The magnetization curve of a spin-(½, 1, ½, ½) Heisenberg strip with four sites, one triangle and one pendant spin per cell

Each cell n ∈ ℤ has spins aₙ, bₙ, cₙ and dₙ of lengths ½, 1, ½ and ½ (ħ = 1), and

H = H₀ − h Sᶻ_total, with H₀ = Σₙ [aₙ·bₙ + bₙ·cₙ + aₙ·cₙ + bₙ·dₙ + cₙ·aₙ₊₁].

Bound M, the ground state's Sᶻ per cell, for h ≥ 0.

Bounds on energies, M and h are rounded outwards (lower ones down, upper ones up). Widths come from the printed bounds.

Let e(h) be the ground-state energy per cell. At h = 1.75, the translates of

K = 0.7 a₁·b₁ + 0.3 a₂·b₂ + b₁·c₁ + a₁·c₁ + b₁·d₁ + c₁·a₂ − 0.8 aᶻ₁ − 0.95 aᶻ₂ − 1.6 bᶻ₁ − 0.15 bᶻ₂ − 1.75 cᶻ₁ − 1.75 dᶻ₁

add up to H. The lowest sectors of K begin at −3.278 for total Sᶻ = 0 (36 states), −3.404 for 1 (30), −3.484 for 2 (17) and −3.404 for 3 (6). So e(1.75) ≥ −3.484.

Below, L ≤ e comes in the same way from clusters of up to nine spins, with the best added operator that cancels between translates. These are separate certificates, which are not printed, and L(1.75) = −3.416 improves on the bound from K. A matrix-product state with ⟨H₀⟩ ≤ ε and magnetization m (both rounded safely) gives e ≤ U = ε − hm, rounded up. Reversing all spins shows that M ≥ 0 for h > 0. A ground state at h is a trial state at h′, so (h′ − h)M ≤ U(h) − L(h′), and the best h′ on each side gives the last column. A cluster certificate proves M = 2.5 for h > 3.001.

h | ε | m | U | L | proved M
0 | −2.5588 | 0 | −2.5588 | −2.593 | within ±0.19
0.25 | −2.5447 | 0.1124 | −2.5728 | −2.607 | 0 to 0.29
0.5 | −2.5007 | 0.2294 | −2.6154 | −2.649 | 0.04 to 0.41
0.75 | −2.42 | 0.3579 | −2.6884 | −2.717 | 0.16 to 0.54
1 | −2.2998 | 0.5 | −2.7998 | −2.822 | 0.33 to 0.63
1.25 | −2.1293 | 0.643 | −2.933 | −2.956 | 0.44 to 0.87
1.5 | −1.7456 | 0.9215 | −3.1278 | −3.15 | 0.68 to 1.16
1.75 | −1.2744 | 1.2117 | −3.3948 | −3.416 | 0.97 to 1.43
2 | −0.8438 | 1.4426 | −3.729 | −3.75 | 1.25 to 1.58
2.25 | −0.6421 | 1.538 | −4.1026 | −4.123 | 1.41 to 1.69
2.5 | −0.2499 | 1.7026 | −4.5064 | −4.525 | 1.53 to 1.91
2.75 | 0.5279 | 2 | −4.9721 | −4.983 | 1.78 to 2.12
3 | 2.00001 | 2.5 | −5.49999 | −5.50001 | 2.06 to 2.5
3.25 | 2 | 2.5 | −6.125 | −6.125 | 2.5

The trial magnetization rises at every step of this grid until it saturates.

At h = 1.5, the rows 1.25 and 1.75 give (−2.956 + 3.1278)/0.25 ≤ M ≤ (−3.1278 + 3.416)/0.25. That interval depends on the cluster (a run of sites in the order a₁, b₁, c₁, d₁, a₂, …) as follows. The row a₁…b₂ beats the −3.484 of K on the same cluster, because K has only simple weights and no other added operator.

best of up to three clusters of each length, by the sum of both L | L(1.25) | L(1.75) | M(1.5) | width, as a part of saturation | time
a₁…a₂ | −3.129 | −3.582 | 0 to 1.82 | 73% | 0.09 s
a₁…b₂ | −2.992 | −3.468 | 0.54 to 1.37 | 33% | 0.2 s
b₁…d₂ | −2.979 | −3.449 | 0.59 to 1.29 | 28% | 0.4 s
a₁…d₂ | −2.963 | −3.421 | 0.65 to 1.18 | 21% | 1 s
first table (up to 9 spins) | −2.956 | −3.416 | 0.68 to 1.16 | 19% | 9 s

The rounded table can't prove an exactly flat plateau, but it limits how wide one can be. A state of magnetization M has ⟨H₀⟩ ≥ L + hM for every row of the first table. To be a ground state it must lie at or below every trial energy, which is possible only between the fields listed here for chosen values of M.

M | ⟨H₀⟩ ≥ | lowest h | highest h
1/2 | −2.322 | (−2.322 + 2.42)/(0.5 − 0.3579) ≥ 0.68 | (−2.1293 + 2.322)/(0.643 − 0.5) ≤ 1.35
3/2 | −0.748 | (−0.748 + 1.2744)/(1.5 − 1.2117) ≥ 1.82 | (−0.2499 + 0.748)/(1.7026 − 1.5) ≤ 2.46